Slicing a valley into transverse oscillators

A particle in two dimensions has H = −∇² + V with V = 3x⁴ + (y − x²/4)² (ħ²/2m = 1). E₀ is its lowest energy. Bound E₀ from below by solving for y at fixed x, and from above by a trial state.

Bounds are rounded outwards (lower ones down, upper ones up). Gaps and percentages come from the rounded numbers as printed.

At fixed x the y oscillator has energy at least 1. So E₀ is at least the lowest level of a particle on the line, for which now V = 3x⁴ + 1. Its ground state is even, so work on x > 0. For real W(x), integrating ‖ψ′ + Wψ‖² by parts gives H = A†A + U, with A = d/dx + W and U = V + W′ − W² (W(0) = 0 leaves no boundary term). As A†A ≥ 0, E₀ ≥ inf U, and a number lies under U if the difference can be written with no negative term.

With W = ax, U = 3x⁴ − a²x² + a + 1, and inf U is largest near a = 1.44. For W = 3x/2,
  W′ = 3/2 and W² = 9x²/4
  U = 3x⁴ − 9x²/4 + 5/2
  U − 133/64 = 3x⁴ − 9x²/4 + 27/64 = 3(x² − 3/8)² ≥ 0
so E₀ ≥ 133/64 > 2.078.

With W = bx² + ax, U = (3 − b²)x⁴ − 2abx³ − a²x² + 2bx + a + 1, and inf U is largest near a = 1.36 and b = 0.612. For W = 7x²/10 + 27x/20,
  W′ = 7x/5 + 27/20 and W² = 49x⁴/100 + 189x³/100 + 729x²/400
  U = 251x⁴/100 − 189x³/100 − 729x²/400 + 7x/5 + 47/20
  U − 47/20 = 251x⁴/100 − 189x³/100 − 729x²/400 + 7x/5 = (251/100)x²(x − 3/4)² + (15/8)x(x − 69/80)² + 53x/10240 ≥ 0
so E₀ ≥ 47/20 = 2.35.

Upper bound, in the plane. Under ψ², let x and y − κx²/4 be independent Gaussians with variances α and β, and means 0. The Gaussian has ⟨H⟩ = 1/(4α) + 1/(4β) + ακ²/(16β) + 9α² + β + 3α²(1 − κ)²/16, and α = 1/4, β = 1/2 and κ = 1/4 give E₀ ≤ 1 + 1/2 + 1/512 + 9/16 + 1/2 + 27/4096 = 10531/4096 < 2.572.

So 2.350 ≤ E₀ ≤ 2.572, a gap of 8.8% of the zero-point energy. Numerically (uncertified) E₀ ≈ 2.5348. On the same scale the lower bounds 2.078 and 2.350 miss it by 18% and 7.3%, and the upper by 1.5%. The problem on the line has its level near 2.5293, so slicing causes 3.0% of the best lower bound's miss.